A Coulomb centre in an anisotropic trap

(a) A particle in three dimensions has H = p₁² + p₂² + p₃² − 2/r + x²/4 + y²/4 + z², with ħ = 1 and momenta p₁, p₂, p₃ along x, y, z. Enclose its lowest energy E₀.
(b) As in (a), with H = p₁² + p₂² + p₃² − 2/r + x²/4 + y²/4 + 4z².

Bounds are rounded outwards (lower ones down, upper ones up). Gaps and percentages come from the rounded numbers as printed.

(a) Split the coefficient of pᵢ² as sᵢ² + tᵢ². Expanding Σ‖(sᵢ∂ᵢ + κxᵢ/r)ψ‖² ≥ 0 gives Σsᵢ²pᵢ² ≥ (κ/r)Σsᵢ(1 − xᵢ²/r²) − κ², and the last sum is at least that of the two smallest sᵢ, so κ can be set to cancel the Coulomb term. The rest of each kinetic term goes to the trap, as t²p² + w²x² ≥ tw.

All of the kinetic energy: s = (1, 1, 1) needs κ = 2/(1 + 1) = 1, so E₀ ≥ −1.

One share for all axes: s = (4/5, 4/5, 4/5) leaves t = (3/5, 3/5, 3/5), and needs κ = 2/(4/5 + 4/5) = 5/4, so E₀ ≥ −25/16 + 3/10 + 3/10 + 3/5 = −29/80 > −0.363.

A radial state sees the averages over the axes, (−∇² + V) with V = r²/2 − 2/r; call the bracket's lowest level ε. Take ψ = (1 + 3r/2)φ with φ = e^(−2r), so that ψ′/φ = −3r − 1/2. Averaging over the normalized φ², ⟨rⁿ⁺¹⟩/⟨rⁿ⟩ = (n + 3)/4, so ⟨1/r⟩ = 2, ⟨r⟩ = 3/4, ⟨r²⟩ = 3/4, ⟨r³⟩ = 15/16 and ⟨r⁴⟩ = 45/32. Then
  norm = ⟨9r²/4 + 3r + 1⟩ = 27/16 + 9/4 + 1 = 79/16
  kinetic = ⟨9r² + 3r + 1/4⟩ = 27/4 + 9/4 + 1/4 = 37/4
  potential = ⟨9r⁴/8 + 3r³/2 + r²/2 − 9r/2 − 6 − 2/r⟩ = 405/256 + 45/32 + 3/8 − 27/8 − 6 − 4 = −2563/256
and ε ≤ (37/4 − 2563/256)/(79/16) = −195/1264 < −0.154. Hence E₀ ≤ ε ≤ −195/1264 < −0.154.

So −0.363 ≤ E₀ ≤ −0.154, a gap of 11% of the kinetic energy (1.95). Numerically (uncertified) E₀ ≈ −0.2086. On the same scale the lower bounds −1.000 and −0.363 miss it by 41% and 7.9%, and the upper by 2.8%.

(b) All of the kinetic energy: s = (1, 1, 1) needs κ = 2/(1 + 1) = 1, so E₀ ≥ −1.

One share for all axes: s = (4/5, 4/5, 4/5) leaves t = (3/5, 3/5, 3/5), and needs κ = 2/(4/5 + 4/5) = 5/4, so E₀ ≥ −25/16 + 3/10 + 3/10 + 6/5 = 19/80 > 0.23.

A share for each axis: s = (12/13, 12/13, 3/5) leaves t = (5/13, 5/13, 4/5), and needs κ = 2/(3/5 + 12/13) = 130/99, so E₀ ≥ −16900/9801 + 5/26 + 5/26 + 8/5 > 0.26.

A radial state sees the averages over the axes, (−∇² + V) with V = 3r²/2 − 2/r; call the bracket's lowest level ε. Take ψ = (1 + 2r)φ with φ = e^(−5r/2), so that ψ′/φ = −5r − 1/2. Averaging over the normalized φ², ⟨rⁿ⁺¹⟩/⟨rⁿ⟩ = (n + 3)/5, so ⟨1/r⟩ = 5/2, ⟨r⟩ = 3/5, ⟨r²⟩ = 12/25, ⟨r³⟩ = 12/25 and ⟨r⁴⟩ = 72/125. Then
  norm = ⟨4r² + 4r + 1⟩ = 48/25 + 12/5 + 1 = 133/25
  kinetic = ⟨25r² + 5r + 1/4⟩ = 12 + 3 + 1/4 = 61/4
  potential = ⟨6r⁴ + 6r³ + 3r²/2 − 8r − 8 − 2/r⟩ = 432/125 + 72/25 + 18/25 − 24/5 − 8 − 5 = −1343/125
and ε ≤ (61/4 − 1343/125)/(133/25) = 2253/2660 < 0.85. Hence E₀ ≤ ε ≤ 2253/2660 < 0.85.

So 0.26 ≤ E₀ ≤ 0.85, a gap of 23% of the kinetic energy (2.55). Numerically (uncertified) E₀ ≈ 0.556. On the same scale the lower bounds −1.00, 0.23 and 0.26 miss it by 61%, 13% and 12%, and the upper by 12%.